Weighted clusters for the spin-1 Heisenberg model on the frustrated bilayer kagome lattice, J = (1, 0.8, 0.4)

Spins 1 sit on the infinite frustrated bilayer kagome lattice. Its 2D cell has six sites (A1 to A6), and A3(−1,1) is A3 shifted by (−1,1) cells. Each cell's 27 bonds form three symmetry classes:
class 1, J₁ = 1: A1–A3, A1–A3(−1,1), A1–A5, A1–A5(0,1), A2–A4, A2–A4(1,−1), A2–A6, A2–A6(1,0), A3–A5, A3–A5(1,0), A4–A6, A4–A6(0,1) (in a layer, making separate nets)
class 2, J₂ = 0.8: A1–A4, A2–A3, A5–A6 (rungs, making dimers)
class 3, J₃ = 0.4: A1–A2, A1–A2(−1,1), A1–A6, A1–A6(0,1), A2–A5, A2–A5(1,0), A3–A4, A3–A4(1,−1), A3–A6, A3–A6(1,0), A4–A5, A4–A5(0,1) (diagonals between the layers, making a connected net)
H = Σ J Sᵢ·Sⱼ counts each bond once, with ħ = 1. Bound the ground-state energy per site, e.

Bounds are rounded outwards (lower ones down, upper ones up), and a tiny safety margin can shift even round values. Gaps and percentages come from the printed numbers.

Let c₁, c₂, c₃ be the means of ⟨S·S⟩ over each class. Then e = 2c₁ + 0.4 c₂ + 0.8 c₃. Adding angular momenta shows 3c₁ ≥ −3 on a triangle (A1, A3, A5) and 6c₁ + 3c₂ + 6c₃ ≥ −6 on a 6-site simplex (A1, A2, A3, A4, A5, A6). Multiplying by 0.4 and 2/15 and summing gives e ≥ −2.0000.

Any state bounds e from above. These repeat a unit along the given cell vectors, perhaps with commuting or disjoint gates on top, so that interval arithmetic can evaluate them on the infinite lattice.
optimized unit | repeated by | e ≤
six unentangled spins | (1,0) (0,1) | −1 + 10⁻⁶
six spins with 27 commuting gates exp(−iθSᶻSᶻ), one a bond, in local axes | (1,0) (0,1) | −1.2700
one 10-site and one 8-site cluster | (1,0) (1,−3) | −1.2620
one 6-site cluster joined by two 3-site gates | (1,0) (0,1) | −1.3753

For Anderson's cluster bound, spread one cell's total couplings, 12 for c₁, 2.4 for c₂ and 4.8 for c₃, over the matching terms in a cluster, to make an operator W. Averaged over its symmetry copies, ⟨W⟩ = 6e in the ground state, so e ≥ λ/6 for its lowest eigenvalue λ. The weights can be tuned, and other terms added with weights that cancel over equivalent places, since neither changes that average. These are six of 43 clusters tried with tuned weights, each the best trade-off of bound and simplicity in its size range, except V, picked as a weaker contrast:
I, a tetrahedron: A1, A2, A4, A6
II, a 5-site simplex: A1, A2, A4, A5, A6
III, a triangle with four of its eleven neighbours: A1, A2, A4, A6, A3, A6(0,1), A2(−1,1)
IV, a 6-site simplex with two of its twelve neighbours: A1, A2, A3, A4, A5, A6, A5(1,0), A1(1,−1)
V, a tetrahedron with four of its ten neighbours: A1, A2, A3, A4, A5(1,0), A5(0,1), A6(1,0), A6(0,1)
VI, a class-2 bond with its eight neighbours: A1, A4, A2, A3, A5, A6, A5(0,1), A6(0,1), A2(−1,1), A3(−1,1)

The table has certified lower bounds on e, with the number of free weights in brackets. The gap is from a row's best bound to the best trial state's energy, relative to that energy's magnitude, 1.3753.
cluster | sites | bonds by class | equal weights | tuned weights | added pair terms | added four-site terms | gap | seconds
I | 4 | 3+1+2 | −2.1334 | −2.1334 (1) | −2.1334 (2) | none free | 55% | <0.1
II | 5 | 4+2+4 | −2.5001 | −2.0001 (3) | −2.0001 (6) | −2.0001 (7) | 45% | 0.1
III | 7 | 7+2+6 | −2.0600 | −1.7241 (12) | −1.6959 (28) | −1.6836 (64) | 22% | 2
IV | 8 | 9+3+8 | −1.8256 | −1.6371 (9) | −1.5966 (18) | −1.5829 (51) | 15% | 4
V | 8 | 6+4+6 | −3.3126 | −3.2303 (3) | −3.2302 (6) | −3.2302 (16) | 135% | 1
VI | 10 | 12+5+12 | −1.7094 | −1.6188 (3) | −1.5717 (6) | not run | 14% | 8
On VI, tuned weights close 27% of the gap from −1.7094 and added pair terms 14%. The 7 sites of III beat the 8 of V by 1.5466.

Number the sites of VI from 1 to 10. Each row's terms share its weight evenly.
for | terms | equal weight | mean in a ground state of that W | tuned weight
c₁ | 1–4, 1–5, 1–7, 1–10, 2–3, 2–6, 2–8, 2–9 | 8 | −0.655 | 9.48
c₁ | 3–6, 4–5, 7–10, 8–9 | 4 | −1.161 | 2.52
c₂ | 1–2 | 0.48 | −0.454 | 1.27
c₂ | 3–4, 5–6, 7–8, 9–10 | 1.92 | −0.813 | 1.13
c₃ | 1–3, 1–6, 1–8, 1–9, 2–4, 2–5, 2–7, 2–10 | 3.2 | 0.268 | 3.67
c₃ | 3–5, 4–6, 7–9, 8–10 | 1.6 | 0.342 | 1.13
Equal weights let c₁ be −1.161 on 3–6 but −0.655 on the equivalent 1–4. Tuning gives these two terms the weights 0.63 and 1.2, and both means become −0.795 in a mixture of the tuned W's lowest states. For total Sᶻ = 0, 1, 2, 3, 4, W's lowest levels are −9.7136, −9.7136, −9.7136, −9.7128, −9.7128, and no other sector goes below the least of them. With these rounded weights, interval Cholesky factorization proves W ≥ −9.7137, so e ≥ −1.6190. The table's −1.6188 comes from a separate certificate, with the weights tuned to seven decimals.

That optimum still tells apart operators that the lattice makes equivalent. Added terms equalize the set below, the best of up to four tried, using one of the three further free weights.
added terms | mean beforehand | weight
(S·S)² on 1–4, 1–5, 1–7, 1–10, 2–3, 2–6, 2–8, 2–9 | 1.520 | 0.59
(S·S)² on 3–6, 4–5, 7–10, 8–9 | 1.000 | −0.59
The six earlier weights are now 9.69, 2.31, 1.3, 1.1, 3.71, 1.09. With this rounding, W ≥ −9.4335, so e ≥ −1.5723, a gain of 0.0467. The table's −1.5717 comes from a separate certificate, with all six free weights tuned to seven decimals.

The best lower bound is the table's entry for VI with added pair terms, whose certificate isn't printed. So −1.5717 ≤ e ≤ −1.3753, which is 0.3753 to 0.5717 below the unentangled state's −1.
uncertified mean | optimum of cluster VI | best trial state | difference × coefficient in e
c₁ | −0.7463 | −0.6354 | 0.2218
c₂ | −0.2680 | −1.0496 | −0.3126
c₃ | 0.0353 | 0.3941 | 0.2870
The last column adds up to 0.1962, which differs from cluster VI's gap of 0.1964 owing to rounding.

Retuning cluster IV, without added terms, at other values of J₃ gives these bounds, beside its uncertified means:
J₃ | e ≥ | c₁ | c₂ | c₃
−0.2 | −2.1357 | −0.70 | −1.32 | 0.49
0 | −1.9413 | −0.72 | −1.26 | 0.48
0.2 | −1.7593 | −0.74 | −1.10 | 0.42
0.6 | −1.8396 | −0.71 | 0.99 | −0.69
0.8 | −2.1193 | −0.70 | 1.00 | −0.70
1.2 | −2.6791 | −0.70 | 1.00 | −0.70
Used as a trial state at another J₃, the original ground state has energy e + (2c₃)(J₃ − 0.4), which can't be below that row's bound. Since e ≤ −1.3753, J₃ = 1.2 gives c₃ ≥ (−2.6791 + 1.3753)/1.6 ≥ −0.815 and J₃ = −0.2 gives c₃ ≤ (−2.1357 + 1.3753)/(−1.2) ≤ 0.634.